Bosons at fillings 1, 2 and 6 of the lowest Landau level, with softened Coulomb repulsion

Spinless bosons on the infinite plane are confined to the lowest Landau level, with ν particles per flux quantum. Lengths are in magnetic lengths. The Coulomb law is softened over a length 0.5. The pair potential is v(r) = 1/√(r² + 0.25), with transform v̂(k) = 2π exp(−0.5k)/k. We bound ε, the least interaction energy per particle less the uniform mean field, in this projected model.

Bounds are rounded outwards: lower ones and their terms down, and upper ones (the trial states' energies) up. Gaps and percentages come from the printed numbers.

The guiding centres Rⱼ have a structure factor s = ⟨|Σⱼ exp(ik·Rⱼ)|²⟩/N ≥ 0, averaged over angles and without the mean density's peak. Write x = k² and [f] = ∫s f exp(−x/2) dx. A particle has on average aₘ = 2ν − 2(−1)ᵐ + [Lₘ] ≥ 0 partners of relative angular momentum m, with Laguerre's Lₘ(x). The statistics make aₘ = 0 for odd m. With U = v̂/(4π), ε = ε₀ + [U]/2, where ε₀ = −½∫U exp(−x/2) dx = −0.4382, rounded down. Since s ≥ 0, any W ≤ U has [W] ≤ [U]. A certificate is a W whose moment the constraints bound from below. Interval arithmetic proves each inequality for all x > 0.

ν = 1.
W = −0.014L₁ + 0.0038L₃ + 0.0024L₄ + 0.0009L₅ = −0.0069 − 0.0115x + 0.0348x²/2 − 0.0224x³/6 + 0.0069x⁴/24 − 0.0009x⁵/120 ≤ U

x | 0.5 | 1 | 2 | 4 | 6.5 | 10 | 14
U | 0.4965 | 0.3033 | 0.1743 | 0.0920 | 0.0548 | 0.0325 | 0.0206
W | −0.0087 | −0.0045 | 0.0142 | 0.0525 | 0.0544 | 0.0098 | 0.0092

So [W] = 0.0234 + 0.0138ν + 0.0024a₄, and ε ≥ −0.4382 + 0.0186 = −0.4196.

ν = 2.
W = −0.0133L₁ + 0.0033L₃ + 0.002L₄ + 0.0007L₅ = −0.0073 − 0.0081x + 0.0289x²/2 − 0.0183x³/6 + 0.0055x⁴/24 − 0.0007x⁵/120 ≤ U

x | 0.5 | 1 | 2 | 4 | 6.8 | 10 | 15
U | 0.4965 | 0.3033 | 0.1743 | 0.0920 | 0.0521 | 0.0325 | 0.0186
W | −0.0081 | −0.0038 | 0.0134 | 0.0490 | 0.0519 | 0.0150 | 0.0006

So [W] = 0.0226 + 0.0146ν + 0.002a₄, and ε ≥ −0.4382 + 0.0259 = −0.4123.

ν = 6.
W = −0.0095L₁ + 0.0021L₃ = −0.0074 + 0.0032x + 0.0063x²/2 − 0.0021x³/6 ≤ U

x | 0.5 | 1 | 2 | 4 | 7.4 | 10 | 15
U | 0.4965 | 0.3033 | 0.1743 | 0.0920 | 0.0472 | 0.0325 | 0.0186
W | −0.0051 | −0.0014 | 0.0088 | 0.0334 | 0.0469 | −0.0104 | −0.4319

So [W] = 0.0148 + 0.0148ν, and ε ≥ −0.4382 + 0.0518 = −0.3864.

From above, a condensate with one vortex in each cell of area 2π has ε = νΣU(G²) exp(−G²/2), over nonzero reciprocal vectors. The triangular lattice's first shells, of six each, have G² = 4π/√3 times 1, 3 and 4, where U = 0.04828, 0.01040 and 0.006278. The table sums all shells, unrounded.

State | ν = 1 | ν = 2 | ν = 6
triangular vortex lattice | 0.008 | 0.016 | 0.047
square vortex lattice | 0.011 | 0.021 | 0.061

Optimized lower bounds follow, first from the pair constraints up to a given m, and last with one group of them left out.

Constraints | ν = 1 | ν = 2 | ν = 6 | Time
s ≥ 0 alone | −0.439 | −0.439 | −0.439 | –
m ≤ 1 | −0.439 | −0.439 | −0.439 | 0.02 s
m ≤ 3 | −0.424 | −0.416 | −0.387 | 0.04 s
m ≤ 5 | −0.420 | −0.413 | −0.382 | 0.05 s
m ≤ 7 | −0.420 | −0.413 | −0.382 | 0.06 s
m ≤ 11 | −0.419 | −0.412 | −0.381 | 0.09 s
m ≤ 15 | −0.419 | −0.412 | −0.381 | 0.1 s
m ≤ 19 | −0.419 | −0.412 | −0.381 | 0.1 s
m ≤ 19 without the statistics' zeros | −0.439 | −0.439 | −0.439 | –
m ≤ 19 without aₘ ≥ 0 | −0.423 | −0.416 | −0.385 | –

With gaps relative to |ε₀|:
At ν = 1, −0.419 ≤ ε ≤ 0.008 (97%).
At ν = 2, −0.412 ≤ ε ≤ 0.016 (98%).
At ν = 6, −0.381 ≤ ε ≤ 0.047 (98%).

The first amplitudes at the relaxations' optima are uncertified, and 0 means under 0.0005.

m | 0 | 2 | 4 | 6
pseudopotential Vₘ | 0.683 | 0.326 | 0.240 | 0.199
ν = 1: aₘ with pair constraints | 0.72 | 7.38 | 0 | 4.36
in the best trial state | 2.32 | 6.13 | 0 | 8.57
ν = 2: aₘ with pair constraints | 3.03 | 13.55 | 0 | 12.36
in the best trial state | 4.64 | 12.26 | 0 | 17.14
ν = 6: aₘ with pair constraints | 12.30 | 38.12 | 0 | 46.07
in the best trial state | 13.92 | 36.79 | 0 | 51.43